The order of the levels of a Jaffe halo

In the continuum in three dimensions, H = −½∇² + V(r) (ħ = 1, unit mass), with V(r) = −2 ln(1 + 1/r). A level's label starts with its number of radial nodes plus one. In what order do the lowest levels come, and how short a proof does each step have?

Bounds are rounded outwards (lower ones down, upper ones up), and each staircase's heights away from the curve that it bounds, sometimes with an extra margin. Gaps between levels come from the printed numbers.

At a fixed energy ε, w = √r times the radial function obeys w″ = Qw in the variable ln r, with Q = (ℓ + ½)² + 2r²(V − ε). By Sturm's theorem its zeros count the sector's levels below ε, and raising Q can only remove zeros. So a staircase above Q can prove that one level is below ε, and a staircase below Q that the next is above. The table lists consecutive levels from a validated integration, with the running number of states, not counting spin. It then gives the gap to the next level, between the middles of their intervals and relative to the lower one's binding energy, a separating ε, and the fewest steps found for the two staircases, with at most 60 each and round radii.

level | E between | states | gap | ε | steps
1s | −0.7767 and −0.7766 | 1 | 56% | −0.5 | 5 + 3
1p | −0.3381 and −0.3380 | 4 | 14% | −0.32 | 21 + 20
2s | −0.2896 and −0.2895 | 5 | 37% | −0.21 | 8 + 3
1d | −0.1812 and −0.1811 | 10 | 6.5% | −0.175 | 25 + 46
2p | −0.1694 and −0.1693 | 13 | 11% | −0.164 | 53 + 35
3s | −0.1514 and −0.1513 | 14 | 27% | −0.123 | 13 + 4
1f | −0.11063 and −0.11062 | 21 | 3.3% | – | none found
2d | −0.10700 and −0.10699 | 26 | 5.1% | – | none found
3p | −0.10153 and −0.10152 | 29 | – | – | –

Three of these pairs of staircases are written out below. On a step of height ±k², let a be k times its length in ln r. Then y = w′/w becomes k(y + k tanh a)/(k + y tanh a) for +k², and k(y − k tan a)/(k + y tan a) for −k². A finite first step starts w at y = k, and the last step adds a zero if it's entered with y < −k. A wall is an infinitely high step, which starts w at zero or ends the count. Each row gives the radius where a step ends, its height (proved in interval arithmetic), a, the new y and the zeros so far. The proof itself uses unrounded a and y.

For 1p < −0.32, Q = 2.25 + 0.64r² − 4r² ln(1/r + 1), and a staircase above Q must give at least one zero:
r | height | a | y | zeros
0.48 | 2.26 | – | 1.503 | 0
0.72 | 1.36 | 0.4728 | 1.287 | 0
0.93 | 0.78 | 0.2260 | 1.120 | 0
1.1 | 0.28 | 0.08883 | 0.9827 | 0
1.25 | −0.1 | 0.04042 | 0.8616 | 0
1.4 | −0.42 | 0.07345 | 0.7414 | 0
1.6 | −0.72 | 0.1133 | 0.5865 | 0
1.8 | −1.08 | 0.1224 | 0.4289 | 0
2.05 | −1.4 | 0.1539 | 0.2323 | 0
2.3 | −1.73 | 0.1514 | 0.03089 | 0
2.6 | −2 | 0.1734 | −0.2160 | 0
3.5 | −2.22 | 0.4429 | −0.9908 | 0
3.9 | −1.9 | 0.1492 | −1.343 | 0
4.3 | −1.38 | 0.1147 | −1.703 | 0
4.8 | −0.44 | 0.07297 | −2.156 | 0
5.3 | 0.81 | 0.08918 | −2.637 | 0
5.9 | 2.73 | 0.1772 | −3.260 | 0
6.7 | 6.01 | 0.3117 | −4.211 | 0
7.9 | 12.44 | 0.5811 | −6.306 | 0
10.5 | 32.7 | 1.627 | 48.72 | 1
∞ | wall | – | – | 1

For 2s > −0.32, Q = 0.25 + 0.64r² − 4r² ln(1/r + 1), and a staircase below Q must give at most one zero:
r | height | a | y | zeros
0.069 | 0.2 | – | 0.4472 | 0
0.15 | 0.08 | 0.2196 | 0.3789 | 0
0.225 | −0.07 | 0.1073 | 0.3036 | 0
0.295 | −0.21 | 0.1241 | 0.2276 | 0
0.37 | −0.38 | 0.1396 | 0.1340 | 0
0.47 | −0.62 | 0.1884 | −0.01562 | 0
0.57 | −0.86 | 0.1789 | −0.1839 | 0
0.67 | −1.11 | 0.1703 | −0.3763 | 0
0.79 | −1.4 | 0.1949 | −0.6508 | 0
0.95 | −1.77 | 0.2454 | −1.121 | 0
1.15 | −2.22 | 0.2847 | −1.997 | 0
1.45 | −2.82 | 0.3893 | −5.244 | 0
4 | −4.35 | 2.116 | −0.3517 | 1
4.6 | −3.8 | 0.2724 | −0.9440 | 1
5.2 | −2.86 | 0.2073 | −1.473 | 1
5.9 | −1.47 | 0.1531 | −2.043 | 1
6.7 | 0.72 | 0.1079 | −2.633 | 1
7.6 | 4 | 0.2521 | −3.169 | 1
9.5 | 8.65 | 0.6563 | −3.885 | 1
∞ | 21.87 | – | k ≈ 4.677 | 1

For 2s < −0.21, Q = 0.25 + 0.42r² − 4r² ln(1/r + 1), and a staircase above Q must give at least two zeros:
r | height | a | y | zeros
0.38 | 0.26 | – | 0.5099 | 0
0.71 | −0.43 | 0.4099 | 0.1682 | 0
1.1 | −1.31 | 0.5011 | −0.4246 | 0
3.1 | −2.37 | 1.595 | 5.097 | 1
6.3 | −6.46 | 1.802 | −2.116 | 1
8.3 | −2.16 | 0.4052 | −7.180 | 1
13 | 21.14 | 2.063 | 5.329 | 2
∞ | wall | – | – | 2

For 1d > −0.21, Q = 6.25 + 0.42r² − 4r² ln(1/r + 1), and a staircase below Q must give no zeros:
r | height | a | y | zeros
2.3 | 0.83 | – | 0.9110 | 0
8.6 | −1.52 | 1.626 | −1.877 | 0
∞ | 4.77 | – | k ≈ 2.184 | 0

For 3s < −0.123, Q = 0.25 + 0.246r² − 4r² ln(1/r + 1), and a staircase above Q must give at least three zeros:
r | height | a | y | zeros
0.32 | 0.3 | – | 0.5477 | 0
0.51 | −0.3 | 0.2553 | 0.3210 | 0
0.68 | −0.8 | 0.2573 | 0.07825 | 0
0.91 | −1.3 | 0.3322 | −0.3078 | 0
1.25 | −2 | 0.4489 | −1.105 | 0
2.7 | −3 | 1.334 | 5.041 | 1
3.6 | −7.1 | 0.7666 | 0.8772 | 1
4.7 | −9.2 | 0.8087 | −1.766 | 1
11.5 | −11.3 | 3.008 | −1.227 | 2
13.5 | −7 | 0.4242 | −3.063 | 2
16 | 1.2 | 0.1861 | −5.895 | 2
20.5 | 23.6 | 1.204 | 140.4 | 3
∞ | wall | – | – | 3

For 1f > −0.123, Q = 12.25 + 0.246r² − 4r² ln(1/r + 1), and a staircase below Q must give no zeros:
r | height | a | y | zeros
3.9 | 2.1 | – | 1.449 | 0
5.4 | −0.4 | 0.2058 | 0.8909 | 0
13.5 | −2.17 | 1.350 | −1.535 | 0
∞ | 4.98 | – | k ≈ 2.232 | 0